Order of two Bloch levels at k = (1/2, −1/2) in an oblique lattice with plane group p2

A particle in the infinite continuum has H = −∇² + V, with

V = −0.3 C₁ + 0.1 C₂ − 0.1 C₃
C₁ = cos x
C₂ = cos y
C₃ = cos(x + y)

The coordinates are the phases bᵢ·r of the cell's reciprocal basis, so ∇² = ∂x² + 0.5∂x∂y + 1.5∂y², with energies in units of ħ²b₁²/2m. Reciprocal vectors G = (h, j) have integer entries, and |G|² = h² + 0.5hj + 1.5j².

At Bloch vector k = (1/2, −1/2), sector A is even under (x, y) → (−x, −y). Sector B is odd under (−x, −y). Bound their lowest levels, E_A and E_B, and Δ = E_B − E_A.

Bounds are rounded outwards (lower ones down, upper ones up). Percentages, and bounds on Δ for this V, come from the printed numbers.

Term by term V ≥ −(0.3×1 + 0.1×1 + 0.1×1) = −0.5, and subdividing the cell proves V ≥ v = −0.317.

Sector A has symmetrized waves of kinetic energy 0.5, 0.75, 2.25, …, of which seven are needed.

function | kinetic energy t | mean square
f₁ = cos(x/2 − y/2) | 0.5 | 1/2
f₂ = cos(x/2 + y/2) | 0.75 | 1/2
f₃ = cos(3x/2 − y/2) | 2.25 | 1/2
f₄ = cos(3x/2 + y/2) | 3 | 1/2
f₅ = cos(x/2 − 3y/2) | 3.25 | 1/2
f₆ = cos(x/2 + 3y/2) | 4 | 1/2
f₇ = cos(3x/2 + 3y/2) | 6.75 | 1/2

C₁f₁ = (1/2) f₂ + (1/2) f₃
C₂f₁ = (1/2) f₂ + (1/2) f₅
C₃f₁ = (1/2) f₄ + (1/2) f₆
Vf₁ = −0.1 f₂ − 0.15 f₃ − 0.05 f₄ + 0.05 f₅ − 0.05 f₆
C₁f₂ = (1/2) f₁ + (1/2) f₄
C₂f₂ = (1/2) f₁ + (1/2) f₆
C₃f₂ = (1/2) f₂ + (1/2) f₇
Vf₂ = −0.1 f₁ − 0.05 f₂ − 0.15 f₄ + 0.05 f₆ − 0.05 f₇

So f₁ has energy θ = 0.5, and squared couplings (after normalization) w₂ = 0.1² = 0.01, w₃ = 0.15² = 0.0225, w₄ = 0.05² = 0.0025, w₅ = 0.05² = 0.0025 and w₆ = 0.05² = 0.0025. Orthogonal to f₁ and f₂, H ≥ t + v ≥ 2.25 − 0.317 = 1.933. So E = 0.439 is a lower bound if the Schur complement of H − E on f₁ and f₂ is nonnegative. Each other function lowers that by at most the product of its couplings over t + v − E, which leaves 1/2 × [[a, b], [b, c]], with
a = 0.061 − 0.0225/1.494 − 0.0025/2.244 − 0.0025/2.494 − 0.0025/3.244 ≥ 0.043
c = 0.261 − 0.0225/2.244 − 0.0025/3.244 − 0.0025/5.994 ≥ 0.2497
|b| = |−0.1 − 0.0075/2.244 + 0.0025/3.244| ≤ 0.1026
As a > 0 and ac ≥ b², E_A ≥ 0.439. From above, f₁ + u f₂ has energy (0.5 − 0.2 u + 0.7 u²)/(1 + u²), and u = 0.41 gives E_A ≤ 0.459.

Sector B starts at t = 0.5, 0.75, 2.25, …, of which seven are needed.

function | t | mean square
g₁ = sin(x/2 − y/2) | 0.5 | 1/2
g₂ = sin(x/2 + y/2) | 0.75 | 1/2
g₃ = sin(3x/2 − y/2) | 2.25 | 1/2
g₄ = sin(3x/2 + y/2) | 3 | 1/2
g₅ = sin(x/2 − 3y/2) | 3.25 | 1/2
g₆ = sin(x/2 + 3y/2) | 4 | 1/2
g₇ = sin(3x/2 + 3y/2) | 6.75 | 1/2

C₁g₁ = −(1/2) g₂ + (1/2) g₃
C₂g₁ = (1/2) g₂ + (1/2) g₅
C₃g₁ = (1/2) g₄ − (1/2) g₆
Vg₁ = 0.2 g₂ − 0.15 g₃ − 0.05 g₄ + 0.05 g₅ + 0.05 g₆
C₁g₂ = −(1/2) g₁ + (1/2) g₄
C₂g₂ = (1/2) g₁ + (1/2) g₆
C₃g₂ = −(1/2) g₂ + (1/2) g₇
Vg₂ = 0.2 g₁ + 0.05 g₂ − 0.15 g₄ + 0.05 g₆ − 0.05 g₇

Here θ = 0.5, and w₂ = 0.2² = 0.04, w₃ = 0.15² = 0.0225, w₄ = 0.05² = 0.0025, w₅ = 0.05² = 0.0025 and w₆ = 0.05² = 0.0025. Keeping g₁ and g₂, with E = 0.387 below 2.25 − 0.317:
a = 0.113 − 0.0225/1.546 − 0.0025/2.296 − 0.0025/2.546 − 0.0025/3.296 ≥ 0.0956
c = 0.413 − 0.0225/2.296 − 0.0025/3.296 − 0.0025/6.046 ≥ 0.402
|b| = |0.2 − 0.0075/2.296 − 0.0025/3.296| ≤ 0.196
As a > 0 and ac ≥ b², E_B ≥ 0.387. From above, g₁ + u g₂ has energy (0.5 + 0.4 u + 0.8 u²)/(1 + u²), and u = −0.5 gives E_B ≤ 0.400.

So far −0.072 ≤ Δ ≤ −0.039, which already puts B lower. Now let P project on a sector's n functions of least kinetic energy, listed above or not. Ritz's upper bound ignores the rest. Schur's lower bound keeps the couplings to them, but lowers V to −0.317 among them. Aronszajn's lowers W = V + 0.317 ≥ 0 to WP(PWP)⁻¹PW, and also bounds the second level, which Temple's inequality needs.

sector | n | Ritz (upper) | Schur | Aronszajn | Temple | (upper − best lower)/splitting | time
A | 1 | 0.50 | 0.35 | 0.37 | −0.10 | 241% | 4 ms
A | 3 | 0.4479 | 0.4424 | 0.4427 | 0.4031 | 9.6% | 3 ms
A | 7 | 0.443231 | 0.443137 | 0.443139 | 0.441319 | 0.17% | 4 ms
A | 16 | 0.44314227 | 0.44314225 | 0.44314225 | 0.44314171 | 3.7×10⁻⁵% | 4 ms
B | 1 | 0.50 | 0.25 | 0.32 | 0.16 | 334% | 3 ms
B | 3 | 0.3903 | 0.3890 | 0.3890 | 0.3832 | 2.4% | 3 ms
B | 7 | 0.38933 | 0.38921 | 0.38922 | 0.38806 | 0.20% | 3 ms
B | 16 | 0.38922392 | 0.38922391 | 0.38922391 | 0.38922379 | 1.9×10⁻⁵% | 4 ms

Hence −0.05391836 ≤ Δ ≤ −0.05391833, and B is lower. Among all the levels at this k (uncertified), E_A is band 2 and E_B is band 1.

First-order perturbation theory gives Δ = 0, missing the splitting. Second order gives 0.5 − 0.01/0.25 − 0.0225/1.75 − 0.0025/2.5 − 0.0025/2.75 − 0.0025/3.5 ≈ 0.44452 for A, which is provably too high, by about 2.6% of |Δ|. For B it gives 0.5 − 0.04/0.25 − 0.0225/1.75 − 0.0025/2.5 − 0.0025/2.75 − 0.0025/3.5 ≈ 0.32452, which is provably too low, by about 120% of |Δ|.

With λV in place of V, the two unrounded second-order sums predict Δ ≈ −0.12 λ².

λ | predicted | certified Δ
−1 | −0.120 | [−0.0964, −0.0963]
0.25 | −0.00750 | [−0.00648, −0.00647]
0.5 | −0.0300 | [−0.0211, −0.0210]
1 | −0.120 | [−0.0540, −0.0539]
2 | −0.480 | [−0.105, −0.104]
4 | −1.92 | [−0.169, −0.168]